Temple's inequality by Wick ordering in two dimensions

(a) A particle in two dimensions has H = −∇² + V with V = x⁴/5 + 4x² − xy/2 + y² (ħ²/2m = 1). E₀ is its lowest energy. Enclose E₀ from the mean and variance of H in a Gaussian.
(b) As in (a), with V = x⁴/2 + 4x² − xy/2 + y².
(c) As in (a), with V = 2x⁴ + 4x² − xy/2 + y².

Bounds are rounded outwards (lower ones down, upper ones up), and energy variances are rounded up. Gaps and percentages come from the rounded numbers as printed.

(a) The ground state is unchanged by every reversal of coordinates that keeps V; let E₁ be the next such level. With V₀ = 4x² + 49y²/64,
  V − V₀ = (1/5)(x² − 5/4)² + (1/2)(x − y/2)² + 7y²/64 − 5/16
V₀'s first such excited state is the one that grows as y² times its Gaussian, at 2 + 7/8 + 7/4 + 7/4 = 51/8, so E₁ ≥ 51/8 − 5/16 > 6 = ρ. If E₁ ≥ ρ, then (H − E₀)(H − ρ) ≥ 0, so a state of mean energy η < ρ and variance σ² gives Temple's bounds η − σ²/(ρ − η) ≤ E₀ ≤ η.

If a Gaussian φ² gives x the variance α, the Wick powers :x²: = x² − α, :x³: = x³ − 3αx and :x⁴: = x⁴ − 6αx² + 3α² are orthogonal, with ⟨(:xⁿ:)²⟩ = n!αⁿ. Mixed powers are their products. In them, the constant term of Hφ/φ is η and the rest gives σ².

Take φ = e^(−x² − y²/2), with variances (1/4, 1/2). Then
  Hφ/φ = x⁴/5 − xy/2 + 3
    = (1/5):x⁴: + (3/10):x²: − (1/2):xy: + 243/80
  σ² = (1/5)²(3/32) + (3/10)²(1/8) + (1/2)²(1/8) ≤ 0.0463
with 67% of that from :xy:. So η = 243/80 and E₀ ≥ 243/80 − 0.0463/(6 − 243/80) > 3.0218.

Take φ = e^(−21x²/20 − y²/2), with variances (5/21, 1/2). Then
  Hφ/φ = x⁴/5 − 41x²/100 − xy/2 + 31/10
    = (1/5):x⁴: − (87/700):x²: − (1/2):xy: + 8927/2940
  σ² = (1/5)²(5000/64827) + (87/700)²(50/441) + (1/2)²(5/42) ≤ 0.0346
with 86% of that from :xy:. So η = 8927/2940 and E₀ ≥ 8927/2940 − 0.0346/(6 − 8927/2940) > 3.0247.

So 3.0247 ≤ E₀ ≤ 3.0364, a gap of 0.39% of the zero-point energy. Numerically (uncertified) E₀ ≈ 3.03106. On the same scale the lower bounds 3.0218 and 3.0247 miss it by 0.31% and 0.21%, and the upper bounds 3.0375 and 3.0364 by 0.21% and 0.18%.

(b) With V₀ = 4x² + 49y²/64,
  V − V₀ = (1/2)(x² − 1/2)² + (1/2)(x − y/2)² + 7y²/64 − 1/8
V₀'s first such excited state is the one that grows as y² times its Gaussian, at 2 + 7/8 + 7/4 + 7/4 = 51/8, so E₁ ≥ 51/8 − 1/8 = 25/4 = ρ.

Take φ = e^(−x² − y²/2), with variances (1/4, 1/2). Then
  Hφ/φ = x⁴/2 − xy/2 + 3
    = (1/2):x⁴: + (3/4):x²: − (1/2):xy: + 99/32
  σ² = (1/2)²(3/32) + (3/4)²(1/8) + (1/2)²(1/8) ≤ 0.125
with 56% of that from :x²:. So η = 99/32 and E₀ ≥ 99/32 − 0.125/(25/4 − 99/32) = 9871/3232 > 3.0541.

Take φ = e^(−13x²/12 − y²/2), with variances (3/13, 1/2). Then
  Hφ/φ = x⁴/2 − 25x²/36 − xy/2 + 19/6
    = (1/2):x⁴: − (1/468):x²: − (1/2):xy: + 6259/2028
  σ² = (1/2)²(1944/28561) + (1/468)²(18/169) + (1/2)²(3/26) ≤ 0.0459
with 63% of that from :xy:. So η = 6259/2028 and E₀ ≥ 6259/2028 − 0.0459/(25/4 − 6259/2028) > 3.0717.

So 3.0717 ≤ E₀ ≤ 3.0863, a gap of 0.47% of the zero-point energy. Numerically (uncertified) E₀ ≈ 3.08081. On the same scale the lower bounds 3.0541 and 3.0717 miss it by 0.87% and 0.30%, and the upper bounds 3.0938 and 3.0863 by 0.42% and 0.18%.

(c) With V₀ = 81x²/16 + 49y²/64,
  V − V₀ = 2(x² − 25/64)² + (1/2)(x − y/2)² + 7y²/64 − 625/2048
V₀'s first such excited state is the one that grows as y² times its Gaussian, at 9/4 + 7/8 + 7/4 + 7/4 = 53/8, so E₁ ≥ 53/8 − 625/2048 > 63/10 = ρ.

Take φ = e^(−3x²/2 − y²/2), with variances (1/6, 1/2). Then
  Hφ/φ = 2x⁴ − 5x² − xy/2 + 4
    = 2:x⁴: − 3:x²: − (1/2):xy: + 10/3
  σ² = 2²(1/54) + 3²(1/18) + (1/2)²(1/12) ≤ 0.595
with 84% of that from :x²:. So η = 10/3 and E₀ ≥ 10/3 − 0.595/(63/10 − 10/3) = 16729/5340 > 3.132.

Take φ = e^(−5x²/4 − y²/2), with variances (1/5, 1/2). Then
  Hφ/φ = 2x⁴ − 9x²/4 − xy/2 + 7/2
    = 2:x⁴: + (3/20):x²: − (1/2):xy: + 329/100
  σ² = 2²(24/625) + (3/20)²(2/25) + (1/2)²(1/10) ≤ 0.181
with 85% of that from :x⁴:. So η = 329/100 and E₀ ≥ 329/100 − 0.181/(63/10 − 329/100) = 97219/30100 > 3.229.

So 3.229 ≤ E₀ ≤ 3.290, a gap of 1.9% of the zero-point energy. Numerically (uncertified) E₀ ≈ 3.2802. On the same scale the lower bounds 3.132 and 3.229 miss it by 4.5% and 1.6%, and the upper bounds 3.334 and 3.290 by 1.6% and 0.30%.